A waveguide of width 5 with one bulge

x | 0 | 6 | 8 | 10 | 12 | 14 | 20
ceiling | 5 | 4 | 7 | 8 | 10 | 9 | 5
floor | 0 | 0 | 0 | 0 | 0 | 0 | 0

Two hard walls run straight between these heights, and level beyond them. Bound the eigenvalues λₙ of −∇² below the continuum.

Bounds are rounded outwards (lower ones down, upper ones up), and all levels with the potential V are rounded down. Gaps and percentages come from the printed numbers.

The continuum's edge is π²/25 = 0.3947842. A cross-section of width w costs at least V = π²/w², so the lowest level of −f″ + Vf is a lower bound. Trial states f(x) times the local transverse ground state instead see W = V + (π²(a² + ab + b²)/3 + (a − b)²/4)/w², where a and b are the floor's and ceiling's slopes. So every level of −f″ + Wf is an upper bound (Born–Huang).

x | w | a, b | Ww²
0 to 6 | 5 to 4 | 0, −1/6 | 109π²/108 + 1/144 = 9.968
6 to 8 | 4 to 7 | 0, 3/2 | 7π²/4 + 9/16 = 17.83
8 to 10 | 7 to 8 | 0, 1/2 | 13π²/12 + 1/16 = 10.75
10 to 12 | 8 to 10 | 0, 1 | 4π²/3 + 1/4 = 13.41
12 to 14 | 10 to 9 | 0, −1/2 | 13π²/12 + 1/16 = 10.75
14 to 20 | 9 to 5 | 0, −2/3 | 31π²/27 + 1/9 = 11.44

At the energy edge − κ², the solution that decays on the left starts with f′/f = κ. By Sturm, a level lies lower exactly if f has a node or ends with f′/f < −κ. In unit steps, integrate with each step's least V at κ = 0.48, and with its largest W at κ = 0.4. The integration carries unrounded values.

to x | w there | least V | f′/f | largest W | f′/f
1 | 29/6 | 0.395 | 0.480 | 0.427 | 0.422
2 | 14/3 | 0.422 | 0.498 | 0.458 | 0.452
3 | 9/2 | 0.453 | 0.524 | 0.492 | 0.487
4 | 13/3 | 0.487 | 0.554 | 0.531 | 0.524
5 | 25/6 | 0.526 | 0.586 | 0.574 | 0.564
6 | 4 | 0.568 | 0.621 | 0.623 | 0.605
7 | 11/2 | 0.326 | 0.488 | 1.115 | 0.878
8 | 7 | 0.201 | 0.354 | 0.590 | 0.669
9 | 15/2 | 0.175 | 0.270 | 0.219 | 0.391
10 | 8 | 0.154 | 0.204 | 0.191 | 0.248
11 | 9 | 0.122 | 0.133 | 0.210 | 0.178
12 | 10 | 0.099 | 0.058 | 0.166 | 0.091
13 | 19/2 | 0.099 | −0.008 | 0.119 | −0.027
14 | 9 | 0.109 | −0.065 | 0.133 | −0.136
15 | 25/3 | 0.122 | −0.116 | 0.165 | −0.242
16 | 23/3 | 0.142 | −0.156 | 0.195 | −0.374
17 | 7 | 0.168 | −0.181 | 0.234 | −0.601
18 | 19/3 | 0.201 | −0.176 | 0.285 | −1.347
19 | 17/3 | 0.246 | −0.117 | 0.356 | node
20 | 5 | 0.307 | 0.022 | 0.458 | –

The first ends above −0.48 with no node, so no level is below 0.1643. The second has a node, so λ₁ ≤ 0.2348. These and finer steps give these levels, where with V only the first is a bound:

step | levels with V | with W
1 | 0.1699, 0.3073 | 0.2259, 0.39170
1/4 | 0.1784, 0.3227 | 0.2131, 0.3750
1/32 | 0.1811, 0.3275 | 0.2097, 0.3698

Cutting off a lead 1.5 widths down with a Robin wall of coefficient κ leaves a tail that costs at least its threshold minus κ². So λₙ is at least the smaller of that and the cut region's n-th level, which finite elements bound by Lehmann–Goerisch. The same functions, with tails that decay at the rate κ, give upper bounds. Binding is the edge minus the upper bound.

n | κ | lower | upper | binding/edge | gap/binding
1 | 0.442 | 0.199378 | 0.199379 | 49.5% | 0.00051%
2 | 0.1956 | 0.356484 | 0.356487 | 9.70% | 0.0078%

Neumann cuts at x = 0 and 20 leave level 3 at or above 0.4758, so exactly two levels lie below the edge. Of the binding energies of the first two, in steps of 1/32, V gives 109% and 176%, and W gives 95% and 65%.